Lower bounds from smaller clusters, for d p p π⁻ π⁻

Five point charges move in continuous three-dimensional space, with H = Σ pᵢ²/2mᵢ + Σᵢ<ⱼ qᵢqⱼ/rᵢⱼ and ħ = 1. Particles 1 to 5 are d, p, p, π⁻, π⁻, with charges +1, +1, +1, −1, −1 and masses 17.75, 8.88, 8.88, 1.321, 1.321 in muon masses, so that energies are in muonic hartree. Only Coulomb forces act, and nothing decays. E is the bottom of the spectrum, at zero total momentum, with identical particles symmetric in space. Labels such as 14 name groups of particles. Bound E by splitting H.

Bounds are rounded outwards (lower ones down, upper ones up). Gaps, and percentages of them, come from the printed numbers.

If H is split into pieces, E is at least the sum of their ground energies. An attraction −g/r with kinetic energy νk²/2, where the momentum k is conjugate to the separation, has the ground energy −g²/(2ν). An isolated pair has ν = 1/mᵢ + 1/mⱼ:
attracting pairs | g | ν | energy alone
14, 15 | 1 | 1/17.75 + 1/1.321 | −0.6147
24, 25, 34, 35 | 1 | 1/8.88 + 1/1.321 | −0.5750

Drop the repulsions (12, 13, 23, 45) and divide each particle's kinetic energy equally among its attractions. Rounded down, the pairs get ν₁₄ = ν₁₅ = 0.2805; ν₂₄ = ν₂₅ = ν₃₄ = ν₃₅ = 0.3086, so E ≥ −½[2 × 1/0.2805 + 4 × 1/0.3086] ≥ −10.0460. Tuning the shares was found to gain under 1%.

At zero total momentum p₁ can be eliminated, and any combination Σcₙpₙ with cⱼ − cᵢ = 1 (and c₁ = 0) is conjugate to the separation of i and j. A semidefinite program picks
k₁₄ = 0.28p₂ + 0.28p₃ + p₄ + 0.186p₅, ν₁₄ = 0.416
k₁₅ = 0.28p₂ + 0.28p₃ + 0.186p₄ + p₅, ν₁₅ = 0.416
k₂₄ = −0.344p₂ + 0.015p₃ + 0.656p₄ − 0.086p₅, ν₂₄ = 0.436
k₂₅ = −0.344p₂ + 0.015p₃ − 0.086p₄ + 0.656p₅, ν₂₅ = 0.436
k₃₄ = 0.015p₂ − 0.344p₃ + 0.656p₄ − 0.086p₅, ν₃₄ = 0.436
k₃₅ = 0.015p₂ − 0.344p₃ − 0.086p₄ + 0.656p₅, ν₃₅ = 0.436
To three decimals, Σνk² is 0.169p₂² + 0.169p₃² + 0.812p₄² + 0.812p₅² + 0.112p₂·p₃ + 0.113p₂·p₄ + 0.113p₂·p₅ + 0.113p₃·p₄ + 0.113p₃·p₅ + 0.113p₄·p₅, and twice the kinetic energy is 0.169p₂² + 0.169p₃² + 0.813p₄² + 0.813p₅² + 0.113p₂·p₃ + 0.113p₂·p₄ + 0.113p₂·p₅ + 0.113p₃·p₄ + 0.113p₃·p₅ + 0.113p₄·p₅. Unrounded, the latter minus the former is positive semidefinite. So E ≥ −½[2 × 1/0.416 + 4 × 1/0.436] ≥ −6.9911.

A triple can also keep part of a repulsion. Each takes a positive part of the kinetic form, which fixes its three ν (rounded here, with their shares of the isolated values; the rest of each is spent in triples that lack that pair). Its energy is at least inf (hφ)/φ for its Hamiltonian h and any φ > 0 (Barta). Here log φ is a polynomial of 255 terms in compactified distances, and Bernstein expansions verify the infimum. With optimized shares:
145: potential −0.21/r₁₄ − 0.21/r₁₅ + 0.42/r₄₅, with ν₁₄ = 0.1156 (14%), ν₁₅ = 0.1156 (14%), ν₄₅ < 0.0001. Its pair 14 alone would have −0.1907, and the triple is above −0.19120.
245 (and likewise 345): potential −0.17/r₂₄ − 0.17/r₂₅ + 0.29/r₄₅, with ν₂₄ = 0.1077 (12%), ν₂₅ = 0.1077 (12%), ν₄₅ < 0.0001. Its pair 24 alone would have −0.1342, and the triple is above −0.13433.
124 (and likewise 125, 134, 135): potential −0.395/r₁₄ − 0.42/r₂₄ + 0.5/r₁₂, with ν₁₄ = 0.2584 (32%), ν₂₄ = 0.2922 (34%), ν₁₂ = 0.0010 (0.59%). Its pair 24 alone would have −0.3018, and the triple is above −0.30500.
234 (and likewise 235): potential −0.41/r₂₄ − 0.41/r₃₄ + 0.5/r₂₃, with ν₂₄ = 0.2806 (32%), ν₃₄ = 0.2806 (32%), ν₂₃ = 0.0007 (0.31%). Its pair 24 alone would have −0.2995, and the triple is above −0.30168.
So E ≥ −0.19120 − 2 × 0.13433 − 4 × 0.30500 − 2 × 0.30168 ≥ −2.2833.

From above, 300 correlated Gaussians give E ≤ −1.3812, in ball arithmetic. Relative to that energy:
pieces | E ≥ | gap | seconds
pairs, equal shares | −10.0460 | 627% | –
pairs, mixed momenta | −6.9911 | 406% | 0.04
triples | −2.2833 | 65% | 91
Thus −2.2833 ≤ E ≤ −1.3812, from the row for triples. Triples close 84% of the gap that pairs leave.

The rest is uncertified. The triples' own trial energies add up to −2.2659, so up to about 1.9% of their gap comes from bounding them, and the rest from the splitting. With the repulsions dropped, the best triples would give about −6.68. In the Gaussian state the repulsion is 1.11 (12, 13), 0.497 (23) and 0.594 (45), or 39% of the pairs' gap of 5.6099. Each triple's mean in that state exceeds its bound. The last column is the loss, relative to |E|, of the best splitting without that triple and its copies.
triple | mean | excess, over all copies | loss without it
145 | −0.02090 | 0.17030 | 9.0%
245 (×2) | −0.02473 | 0.21920 | 14%
124 (×4) | −0.22028 | 0.33888 | 113%
234 (×2) | −0.21487 | 0.17362 | 35%

The relaxations' optimal ⟨1/r⟩, beside the Gaussian state's:
pairs | coupling | pairs' optimum | triples' optimum | Gaussians
12, 13 | +1 | dropped | 0.17 | 0.553
14, 15 | −1 | 2.40 | 0.91 | 0.897
23 | +1 | dropped | 0.096 | 0.497
24, 25, 34, 35 | −1 | 2.29 | 0.79 | 0.791
45 | +1 | dropped | under 0.004 | 0.594